Rotating before bounding: an Ising model with transverse fields on some sites on two triangles that share a side

Each site has a spin ½ with Pauli matrices X, Y, Z, and a string is a product of these. Enclose the lowest eigenvalue E₀ of
  (a) H = −2Z₁Z₂ − 2Z₁Z₃ − 3Z₂Z₃ − 2Z₂Z₄ − 2Z₃Z₄ − X₁ − 4X₃ − 4X₄
  (b) H = −Z₁Z₂ − Z₁Z₃ − Z₂Z₃ − Z₂Z₄ − Z₃Z₄ − X₁ − X₂

Bounds, including intermediate ones, are rounded outwards (lower ones down, upper ones up). Percentages come from the rounded numbers as printed.

(a) A sum Σ aP of mutually anticommuting strings squares to Σ a², so it is at least −√(Σ a²). Splitting the terms into such groups,
  −X₁ − 2Z₁Z₂ ≥ −√(1 + 4) = −√5
  −4X₃ − 3Z₂Z₃ ≥ −√(16 + 9) = −5
  −4X₄ − 2Z₂Z₄ ≥ −√(16 + 4) = −2√5
  −2Z₁Z₃ − 2Z₃Z₄ ≥ −4 (term by term)
and E₀ ≥ −9 − 3√5 ≥ −15.7083.

A unitary U = exp(iθG/2) keeps the spectrum but changes this bound, so G and θ can be chosen to improve it. A string P that anticommutes with G becomes U†PU = cP + i·sPG, where c = cos θ and s = sin θ. G = Z₂Y₄ with c = 0.96, s = 0.28 sends
  −2Z₂Z₄ → −1.92Z₂Z₄ − 0.56X₄, −2Z₃Z₄ → −1.92Z₃Z₄ − 0.56Z₂Z₃X₄, −4X₄ → −3.84X₄ + 1.12Z₂Z₄
and gives H′ = −2Z₁Z₂ − 2Z₁Z₃ − 3Z₂Z₃ − 0.8Z₂Z₄ − 4.4X₄ − 1.92Z₃Z₄ − 0.56Z₂Z₃X₄ − X₁ − 4X₃.
G = Z₂Y₃ with c = 0.6, s = −0.8 sends
  −2Z₁Z₃ → −1.2Z₁Z₃ + 1.6Z₁Z₂X₃, −3Z₂Z₃ → −1.8Z₂Z₃ + 2.4X₃, −1.92Z₃Z₄ → −1.152Z₃Z₄ + 1.536Z₂X₃Z₄, −0.56Z₂Z₃X₄ → −0.336Z₂Z₃X₄ + 0.448X₃X₄, −4X₃ → −2.4X₃ − 3.2Z₂Z₃
and gives H″ = −2Z₁Z₂ − 1.2Z₁Z₃ + 1.6Z₁Z₂X₃ − 5Z₂Z₃ − 0.8Z₂Z₄ − 4.4X₄ − 1.152Z₃Z₄ + 1.536Z₂X₃Z₄ − 0.336Z₂Z₃X₄ + 0.448X₃X₄ − X₁.

Grouping again,
  −X₁ − 2Z₁Z₂ ≥ −2.237
  1.6Z₁Z₂X₃ − 5Z₂Z₃ ≥ −5.25
  −1.2Z₁Z₃ + 0.448X₃X₄ ≥ −1.281
  −4.4X₄ + 1.536Z₂X₃Z₄ − 1.152Z₃Z₄ ≥ −4.801
  −0.336Z₂Z₃X₄ − 0.8Z₂Z₄ ≥ −0.868
so E₀ ≥ −14.437.

For an upper bound, use the original H and take these blocks side by side (unnormalized, with Z = 1 on ↑):
  |↑⟩ + 6|↓⟩ on site 1, with ⟨X₁⟩ = 12/37, ⟨Z₁⟩ = −35/37
  |↓↑↑⟩ + 2|↓↑↓⟩ + 3|↓↓↑⟩ + 7|↓↓↓⟩ on sites 2, 3 and 4, with ⟨Z₂⟩ = −1, ⟨X₃⟩ = 34/63, ⟨Z₃⟩ = −53/63, ⟨X₄⟩ = 46/63, ⟨Z₂Z₃⟩ = 53/63, ⟨Z₂Z₄⟩ = 43/63, ⟨Z₃Z₄⟩ = 37/63
A term's mean is the product of its parts' means in the blocks. This gives ⟨H⟩ = −2·(−35/37)·(−1) − 2·(−35/37)·(−53/63) − 3·(53/63) − 2·(43/63) − 2·(37/63) − 12/37 − 4·(34/63) − 4·(46/63) ≤ −13.9506.

Hence −14.437 ≤ E₀ ≤ −13.9506, a gap of 3.5% of the trial energy's depth below the spectrum's mean (at 0). Numerically (uncertified) E₀ ≈ −13.9753, so the lower bound has 95% of the slack.

(b) Grouping the terms,
  −X₁ − Z₁Z₂ ≥ −√(1 + 1) = −√2
  −X₂ − Z₂Z₃ ≥ −√(1 + 1) = −√2
  −Z₁Z₃ − Z₂Z₄ − Z₃Z₄ ≥ −3 (term by term)
and E₀ ≥ −3 − 2√2 ≥ −5.8285.

G = Y₁Z₂ with c = 0.6, s = −0.8 sends
  −Z₁Z₂ → −0.6Z₁Z₂ + 0.8X₁, −Z₁Z₃ → −0.6Z₁Z₃ + 0.8X₁Z₂Z₃, −X₁ → −0.6X₁ − 0.8Z₁Z₂, −X₂ → −0.6X₂ + 0.8Y₁Y₂
and gives H′ = −1.4Z₁Z₂ + 0.2X₁ − 0.6Z₁Z₃ + 0.8X₁Z₂Z₃ − Z₂Z₃ − Z₂Z₄ − Z₃Z₄ − 0.6X₂ + 0.8Y₁Y₂.
G = Y₁X₂Z₃ with c = 0.6, s = −0.8 sends
  0.2X₁ → 0.12X₁ + 0.16Z₁X₂Z₃, −0.6Z₁Z₃ → −0.36Z₁Z₃ + 0.48X₁X₂, −Z₂Z₃ → −0.6Z₂Z₃ − 0.8Y₁Y₂, −Z₂Z₄ → −0.6Z₂Z₄ − 0.8Y₁Y₂Z₃Z₄, 0.8Y₁Y₂ → 0.48Y₁Y₂ − 0.64Z₂Z₃
and gives H″ = −1.4Z₁Z₂ + 0.12X₁ + 0.16Z₁X₂Z₃ − 0.36Z₁Z₃ + 0.48X₁X₂ + 0.8X₁Z₂Z₃ − 1.24Z₂Z₃ − 0.32Y₁Y₂ − 0.6Z₂Z₄ − 0.8Y₁Y₂Z₃Z₄ − Z₃Z₄ − 0.6X₂.

Grouping again,
  0.12X₁ − 0.32Y₁Y₂ − 0.36Z₁Z₃ ≥ −0.497
  −0.6X₂ − 1.4Z₁Z₂ + 0.8X₁Z₂Z₃ ≥ −1.721
  0.48X₁X₂ + 0.16Z₁X₂Z₃ − 0.6Z₂Z₄ ≥ −0.785
  −1.24Z₂Z₃ − 0.8Y₁Y₂Z₃Z₄ ≥ −1.476
  −Z₃Z₄ ≥ −1
so E₀ ≥ −5.479.

For an upper bound, use the original H and take these blocks side by side:
  |↑⟩ + 4|↓⟩ on site 1, with ⟨X₁⟩ = 8/17, ⟨Z₁⟩ = −15/17
  |↑↓↓⟩ + 6|↓↓↓⟩ on sites 2, 3 and 4, with ⟨X₂⟩ = 12/37, ⟨Z₂⟩ = −35/37, ⟨Z₃⟩ = −1, ⟨Z₂Z₃⟩ = ⟨Z₂Z₄⟩ = 35/37, ⟨Z₃Z₄⟩ = 1
This gives ⟨H⟩ = −(−15/17)·(−35/37) − (−15/17)·(−1) − 35/37 − 35/37 − 1 − 8/17 − 12/37 = −3399/629 ≤ −5.4038.

Hence −5.479 ≤ E₀ ≤ −5.4038, a gap of 1.4% of the trial energy's depth below the spectrum's mean (at 0). Numerically E₀ ≈ −5.4073, so the lower bound has 95% of the slack.